The saturation field of the spin-(1, ½) XXZ chain with single-ion anisotropy

Each cell n ∈ ℤ has spins aₙ and bₙ of lengths 1 and ½ (ħ = 1), and

H = H₀ − h Sᶻ_total, with H₀ = Σₙ [aˣₙbˣₙ + aʸₙbʸₙ + bˣₙaˣₙ₊₁ + bʸₙaʸₙ₊₁ + 2 [aᶻₙbᶻₙ + bᶻₙaᶻₙ₊₁ + (aᶻₙ)²]].

Bracket h_sat, the least h at which the polarized state is a ground state.

Upper bounds are rounded up.

The polarized state has ⟨H₀⟩ = 2 × 2 × 1/2 + 2 × 1 = 4 per cell. A magnon (one spin lowered by a step) of momentum k costs an eigenvalue of h + T, where the Hermitian matrix T has

T_aa = −4, T_bb = −4, T_ab = 0.5√2 (1 + e^(−ik)).

With u = cos k, det(h + T) = h² − 8h − u + 15. This is h² − 8h + 14 at k = 0 and (h − 4)² at k = π. Over all k, the largest root in h occurs at k = 0. Below it a magnon lowers the energy, so h_sat ≥ h₁ = 4 + √2 ≈ 5.41421.

For each spin let ν = s − Sᶻ and β = S⁺/√(2s). Then, summing the quadratic form over sites, H = const + β†(h + T)β + V, with

V = Σₙ [2 [ν(aₙ)ν(bₙ) + ν(bₙ)ν(aₙ₊₁)] + h ν(aₙ)(ν(aₙ) − 1)/2].

Every part is nonnegative at h₁, so h_sat = h₁ exactly.

For comparison, H is the sum of the translates of

K = aˣ₂bˣ₂ + aʸ₂bʸ₂ + bˣ₁aˣ₂ + bʸ₁aʸ₂ + 2 [aᶻ₂bᶻ₂ + bᶻ₁aᶻ₂ + (aᶻ₂)²] − h[aᶻ₂ + (1/2) (bᶻ₁ + bᶻ₂)],

whose polarized state lies below all its states with 1, 2, 3 and 4 magnons beyond h ≈ 5.414214, 4.414, 2.148 and 0.000, so h_sat ≤ 5.41422.

With coupling g on (aᶻₙ)², the cluster a₁…a₃ confirms each h₁ as h_sat to 0.00001:

g | h₁ | reached at
−2 | 2 + √6 ≈ 4.4495 | k = 0
0.5 | (13 + √41)/4 ≈ 4.8508 | k = 0
1 | 5 | k = 0
3 | 6 | k = 0
4 | 5 + √3 ≈ 6.7321 | k = 0
6 | 6 + √6 ≈ 8.4495 | k = 0